Heat-bath dynamics of the paths of a 3-state Markov chain

A doubly infinite sequence of the letters a, b, c is a stationary Markov chain, whose transition matrix is [[5,1,0], [3,2,1], [2,1,3]]/6. At rate 1 each site is redrawn given all the others. Bound the generator's gap Δ in equilibrium.

All bounds are rounded outwards (lower ones down, upper ones up). The percentage width comes from the printed bounds.

Minus the generator is H = Σhᵢ, with projectors hᵢ = 1 − (conditional average over site i). In each context, with a dot for that site, the odds of a:b:c are
25:3:0 in a·a
5:2:0 in a·b
15:6:2 in b·a
3:4:1 in b·b
0:2:3 in b·c
10:3:6 in c·a
2:2:3 in c·b
0:1:9 in c·c
Elsewhere its value is forced.
The moves connect all fillings of 2 or more sites, so only constants are invariant.

Path coupling gives Δ ≥ κ if a one-site difference between two copies always heals faster, by κ, than it spreads. The same update rule extends to forbidden configurations, so the copies may pass through those. The difference heals at rate 1, and spreads at the total variation by which it shifts a neighbour's law. When the site beyond is a, b, c, that is:
difference | left | right | worst total
a/b | 5/28, 51/184, 32/133 | 155/644, 19/56, 3/5 | 807/920
a/c | 25/28, 15/23, 111/190 | 195/532, 3/7, 9/10 | 251/140
b/c | 5/7, 19/40, 33/70 | 100/437, 17/56, 3/10 | 57/56
So κ = 1 − 251/140 = −111/140, which fails.

On 2 free sites (in parentheses) between fixed ones, the slowest blocks of H are
a(ab,bb,bc)c: [[10,−10,0], [−25,46,−21], [0,−14,14]]/35, characteristic polynomial x(7x² − 14x + 4), eigenvalues 0, (7 − √21)/7, (7 + √21)/7
b(aa,ab,ba,bb,bc,ca,cb,cc)a: eigenvalues 0, 0.570, 0.833, 1.17, 1.43, …
b(aa,ab,ba,bb,bc,ca,cb,cc)b: eigenvalues 0, 0.506, 0.790, 1.21, 1.49, …
b(ab,bb,bc,cb,cc)c: [[25,−20,0,−5,0], [−15,44,−24,−5,0], [0,−16,40,0,−24], [−15,−20,0,71,−36], [0,0,−16,−4,20]]/40, characteristic polynomial x(x − 1)(x − 2)(400x² − 800x + 253), eigenvalues 0, (20 − 7√3)/20, 1, (20 + 7√3)/20, 2
c(aa,ab,ba,bb,bc,ca,cb,cc)a: eigenvalues 0, 0.569, 0.861, 1.14, 1.43, …
c(aa,ab,ba,bb,bc,ca,cb,cc)b: eigenvalues 0, 0.511, 0.823, 1.18, 1.49, …
c(ab,bb,bc,cb,cc)c: [[50,−20,0,−30,0], [−20,92,−42,−30,0], [0,−28,91,0,−63], [−20,−20,0,103,−63], [0,0,−7,−7,14]]/70, characteristic polynomial x(x − 1)(x − 2)(700x² − 1400x + 481), eigenvalues 0, (70 − √1533)/70, 1, (70 + √1533)/70, 2

A short certificate, checked exactly, is M = 0.7{h₁,h₂} + 0.3{h₂,h₃} + {h₁,h₃} + ΣᵢΣ_P aᵢ(P) Pᵢ ≥ 0, where h = ΣP, with one projector P for each context:
context | a₁, a₂, a₃ | 1 − Σa
a·a | 0.3, 0.6, 0.05 | 0.05
a·b | 0.4, 0.5, 0.05 | 0.05
b·a | 0.57, 0.2, 0.18 | 0.05
b·b | 0.5, 0.3, 0.15 | 0.05
b·c | 0.15, 0.55, 0.25 | 0.05
c·a | 0.47, 0.4, 0.08 | 0.05
c·b | 0.33, 0.5, 0.12 | 0.05
c·c | 0.1, 0.7, 0.15 | 0.05
The anticommutators have total weight 1 at each distance up to 2, as in H², and farther terms commute and have products ≥ 0. So the translates of M add up to at most H² − 0.05H, and Δ ≥ 0.05.

The transfer matrix on a, b, c is [[5,1,0], [3,2,1], [2,1,3]]/6. From (6x − 1)(2x − 1)(x − 1) = 0 its top eigenvalue is 1, with left vector (11, 3, 1) and right (1, 1, 1). So P(aa) = 11/18, P(ab) = 11/90, P(ba) = 1/10, P(bb) = 1/15, P(bc) = 1/30, P(ca) = 1/45, P(cb) = 1/90, P(cc) = 1/30.

Upper bounds. A test function Σₓe^(ikx)uₓ gives Δ ≤ f/S, its Dirichlet form over its variance, per site. Below, [w] is 1 where the string w occurs and 0 elsewhere. For u = [a] − [c] at k = 0, f sums probability × rate × |change|² over one direction of each move that contributes: a(b→a)a 11/180 × 25/28 × 1; a(b→a)b 11/270 × 5/7 × 1; b(b→a)a 1/30 × 15/23 × 1; b(b→a)b 1/45 × 3/8 × 1; b(c→a)a 1/90 × 15/23 × 4; b(c→a)b 1/180 × 3/8 × 4; b(c→b)a 1/90 × 6/23 × 1; b(c→b)b 1/180 × 1/2 × 1; b(c→b)c 1/60 × 2/5 × 1; c(b→a)a 1/180 × 10/19 × 1; c(b→a)b 1/270 × 2/7 × 1; c(c→a)a 1/90 × 10/19 × 4; c(c→a)b 1/180 × 2/7 × 4; c(c→b)a 1/90 × 3/19 × 1; c(c→b)b 1/180 × 2/7 × 1; c(c→b)c 1/60 × 1/10 × 1. S is the Fourier sum of the covariances at all distances, and both come from unrounded values. The best few distinct bounds from each length of string, with k the best multiple of π/2 or π/3 for each u:
u | mean | covariance at distance 0, 1, … | k | S | f | Δ ≤
[a] | 11/15 | 44/225, 11/150, 22/675 | 0 | 176/375 | 0.1345 | 0.287
[c] | 1/15 | 14/225, 13/450, 19/1350 | 0 | 22/125 | 0.0341 | 0.194
[a] − [b] | 8/15 | 146/225, 77/450, 3/50 | 0 | 454/375 | 0.505 | 0.418
[a] − [c] | 2/3 | 16/45, 8/45, 4/45 | 0 | 16/15 | 0.202 | 0.190
[aa] | 11/18 | 77/324, 11/81, 11/216 | 0 | 1133/1620 | 0.285 | 0.408
[cc] | 1/30 | 29/900, 7/450, 13/1800 | 0 | 413/4500 | 481/19950 | 0.263
[aaa] | 55/108 | 0.250, 0.165, 275/2916 | 0 | 0.901 | 0.459 | 0.510
[ccc] | 1/60 | 59/3600, 29/3600, 7/1800 | 0 | 853/18000 | 863/53200 | 0.343
Optimizing u on 2, 3, 4, 5, 6 sites (5, 13, 34, 89, 233 parameters, 0.2 s) gives Δ ≤ 0.160, 0.154, 0.151, 0.150, 0.150 at k = 0.

Lower bounds. Let εₘ be the least nonzero level of m consecutive terms with the worst fixed boundary. Terms more than 1 apart commute, so their products are ≥ 0, and ‖h‖ ≤ 1. Squaring the block and adding its translates, as Knabe did, then gives Δ ≥ (mεₘ − 1)/(m − 1), which no length below makes positive. Gosset and Mozgunov's weights j(m + 1 − j) on the terms give (28/27)(ε₆ − 3/28) at m = 6. More flexibly, a semidefinite program makes Σᵢⱼhᵢhⱼ/(m − |i − j|) − γΣhᵢ/m + Y⊗1 − 1⊗Y ≥ 0 on the block, where Y acts on the excited states of m − 1 terms, within each class of strings that they connect. Over all translates Y cancels and only distant products are missing, so H² ≥ γH and Δ ≥ γ.
m | largest matrix | εₘ ≥ | that boundary | Gosset–Mozgunov | unknowns in Y | γ | seconds
2 | 8 | 0.3453 | a…c | none | 16 | 0.0454 | 0.03
3 | 21 | 0.2199 | b…c | none | 155 | 0.0794 | 0.05
4 | 55 | 0.1601 | b…c | none | 1180 | 0.103 | 0.5
5 | 144 | 0.1354 | c…c | none | 8394 | 0.122 | 99
6 | 377 | 0.1218 | c…c | 0.0152 | – | not run | 0.3

What mattered at m = 4. Each version of that inequality is limited by a worst block state (uncertified), whose products at distance 0, 1, … add up to about the best γ, in units of its energy. With Y = 0 it has 11, 33, 39, 17% of its energy on successive terms, whereas Y forces equal shares.
version | % of its energy in the leading contexts | products by distance | γ
Y = 0 | b·c: 30, b·b: 21, c·b: 14, c·c: 13, the rest: 22 | 1.000, −1.122, 0.004, 0.0004 | none
no products beyond distance 1 | c·b: 30, c·a: 20, c·c: 16, b·c: 14, the rest: 20 | 1.0000, −0.9439 | 0.0560
full | c·a: 25, c·b: 23, b·c: 14, c·c: 11, the rest: 27 | 1.000, −0.922, 0.017, 0.008 | 0.103

So 0.122 ≤ Δ ≤ 0.150, a width of 19% of the upper bound.